Is there a complete gap above band 4 of a simple cubic lattice with space group P2₁3?

An atom in the infinite continuum has H = −∇² + V with

V = 0.6 [sin(x + y) + sin(x − y) + cyclic] − 2 cos x cos y cos z.

Lengths are in units of a/2π and energies of (2πħ/a)²/2m, for a cube of side a. Reciprocal vectors G = (h, j, l) have integer entries, and |G|² = h² + j² + l². Bound Δ = min E₅(k) − max E₄(k), over the whole Brillouin zone of the primitive cell. “+ cyclic” adds the two images, under x → y → z → x, of all the terms before it in its sum.

Bounds are rounded outwards (lower ones down, upper ones up), and squared distances are rounded up. Percentages and bounds on Δ come from the printed numbers, unless marked “before rounding” or “by slope”.

Term by term V ≥ −(0.6×6 + 2×1) = −5.6, and subdividing the cell proves V ≥ v = −2.88. Treated as separate oscillators (uncertified), the wells give Δ ≈ 2.1.

well at (in units of π) | per primitive cell | V | curvatures κ | quanta √(2κ) | lowest level
(0.15, 0.85, 1.15) | 4 | −2.87 | 2.27, 2.27, 2.63 | 2.13, 2.13, 2.29 | 0.41

Symmetry and time reversal leave 1/24 of the zone, a polyhedron with corners Γ = (0, 0, 0), X = (1/2, 0, 0), M = (1/2, 1/2, 0), M′ = (1/2, 0, 1/2) and R = (1/2, 1/2, 1/2), where |k|² ≤ 3/4. Plane waves up to a cutoff give upper bounds. On the rest H(k) ≥ d(G) = (|G| − |k|max)² − 2.88. If every d exceeds 0.9, subtracting Σ V|G⟩⟨G|V/(d − 0.9) over them (Schur) gives a lower matrix, whose levels below 0.9 are lower bounds at every k. Where a coarse search puts the edges, the two matrices give:

G² up to | waves | least d | E₄ at (1/4, 1/4, 0) | E₅ at (1/4, 1/4, 1/4)
3 | 27 | (√4 − 0.866)² − 2.88 ≈ −1.6 | ≤ 0.301, no lower bound | ≤ 0.802, no lower bound
6 | 81 | (√8 − 0.866)² − 2.88 ≈ 1.0 | [−4.585, 0.118] | [−4.109, 0.669]
10 | 147 | (√11 − 0.866)² − 2.88 ≈ 3.1 | [0.078, 0.092] | [0.640, 0.651]
16 | 257 | (√17 − 0.866)² − 2.88 ≈ 7.7 | [0.08784, 0.08820] | [0.64767, 0.64802]

With 257 waves, the symmetry points and corners show that Δ ≤ 0.681 − 0.073 = 0.608:

k | levels for V = 0 | lower bands, roughly | E₄ | E₅
Γ | 0, 1 (×6) | −0.61, −0.04, −0.04 | [−0.042, −0.041] | [0.841, 0.843]
X | 1/4 (×2), 5/4 (×8) | −0.43, −0.43, 0.07 | [0.073, 0.074] | [0.680, 0.681]
M | 1/2 (×4), 3/2 (×8) | −0.36, −0.36, −0.09 | [−0.088, −0.087] | [0.796, 0.798]
R | 3/4 (×8) | −0.22, −0.22, −0.22 | [−0.224, −0.222] | [0.762, 0.764]

In between, use that H(k) − |k|² is affine in k. Cut the domain into eight cells and freeze the four lowest states of each centre. Their top Ritz value is at least E₄ and convex in k, so the corners prove E₄ ≤ 0.242:

corners (worst 6 cells) | top Ritz value there
(1/4, 1/4, 0), X, M, (1/4, 1/4, 1/4) | 0.125, 0.242, 0.031, 0.136
Γ, X, (1/4, 1/4, 0), (1/4, 1/4, 1/4) | 0.166, 0.242, 0.135, 0.176
Γ, X, (1/4, 0, 1/4), (1/4, 1/4, 1/4) | 0.168, 0.229, 0.131, 0.175
(1/4, 0, 1/4), X, M′, (1/4, 1/4, 1/4) | 0.125, 0.227, 0.026, 0.135
(1/4, 1/4, 1/4), X, M, (1/2, 1/4, 1/4) | 0.123, 0.227, 0.033, −0.017
(1/4, 1/4, 1/4), X, M′, (1/2, 1/4, 1/4) | 0.122, 0.221, 0.033, −0.015

For E₅, cut the domain afresh, and in each cell add to the lower matrix a large multiple of the projector on the centre's four lowest states. That has rank four, so the least eigenvalue μ is still at most E₅. For any point c, μ − |k − c|² is concave in k, so its least value at the corners bounds the whole cell. With rounded entries this gives E₅ ≥ 0.523:

corners (worst 6 cells) | μ there | c | squared distance to c | least difference
Γ, X, (1/4, 1/4, 0), (1/4, 1/4, 1/4) | 0.687, 0.565, 0.628, 0.581 | (0.37, 0.11, 0.11) | 0.162, 0.042, 0.047, 0.054 | 0.523
Γ, X, (1/4, 0, 1/4), (1/4, 1/4, 1/4) | 0.686, 0.568, 0.626, 0.581 | (0.37, 0.11, 0.11) | 0.162, 0.042, 0.047, 0.054 | 0.524
(1/4, 1/4, 0), X, M, (1/4, 1/4, 1/4) | 0.630, 0.567, 0.728, 0.593 | (0.39, 0.11, 0.11) | 0.052, 0.037, 0.177, 0.059 | 0.530
(1/4, 0, 1/4), X, M′, (1/4, 1/4, 1/4) | 0.631, 0.578, 0.736, 0.594 | (0.39, 0.11, 0.11) | 0.052, 0.037, 0.177, 0.059 | 0.535
(1/4, 1/4, 1/4), X, M, (1/2, 1/4, 1/4) | 0.600, 0.579, 0.726, 0.681 | (0.39, 0.11, 0.11) | 0.059, 0.037, 0.177, 0.052 | 0.541
(1/4, 1/4, 1/4), X, M′, (1/2, 1/4, 1/4) | 0.601, 0.588, 0.735, 0.679 | (0.38, 0.12, 0.12) | 0.051, 0.044, 0.174, 0.049 | 0.544

Conversely, E₄ ≥ 0.0978 at (11/32, 0, 0) and E₅ ≤ 0.6449 at (7/32, 7/32, 7/32), both found by the bisection below, so Δ ≤ 0.5471. The slack is the distance to that, as a share of its size. Now bisect the worst cell repeatedly, each half keeping its parent's bound if that is better. Here the corner values and distances aren't rounded. For comparison, the last column uses only that √(E + 2.88) has slope at most 1 in k, with at least as many cells.

cells | max E₄ ≤ | min E₅ ≥ | Δ ≥ | slack | time | Δ ≥, by slope
2 + 2 | 0.551 | 0.283 | −0.268 | 149% | 0.5 s | −2.723
8 + 8 | 0.242 | 0.525 | 0.283 | 48% | 2.4 s | −1.505
40 + 40 | 0.142 | 0.597 | 0.455 | 17% | 12 s | −0.728
200 + 200 | 0.110 | 0.638 | 0.528 | 3.5% | 55 s | −0.163
800 + 800 | 0.1001 | 0.6443 | 0.5442 | 0.53% | 220 s | 0.131

So 0.5442 ≤ Δ ≤ 0.5471, and the gap is complete. Before rounding, the cutoff's uncertainty in the two levels behind the upper bound makes up 25% of this interval. Discarding the cells whose bounds rule them out puts the minimum within 0.28 of (7/32, 7/32, 7/32), up to symmetry. The symmetry points and corners alone overestimate Δ by at least 0.68 − 0.074 − 0.5471 = 0.0589. The oscillator estimate is about 3.8 to 3.9 times the gap.

The same proof at other depths gives:

V scaled by | max E₄ | min E₅ | Δ
0.25 | [1.047, 1.050] | [0.816, 0.818] | [−0.234, −0.229]
0.5 | [0.779, 0.787] | [0.845, 0.847] | [0.058, 0.068]
0.75 | [0.457, 0.469] | [0.797, 0.799] | [0.328, 0.342]
1 | [0.0978, 0.1001] | [0.6443, 0.6449] | [0.5442, 0.5471]

The gap opens between 0.25 and 0.5 times this depth.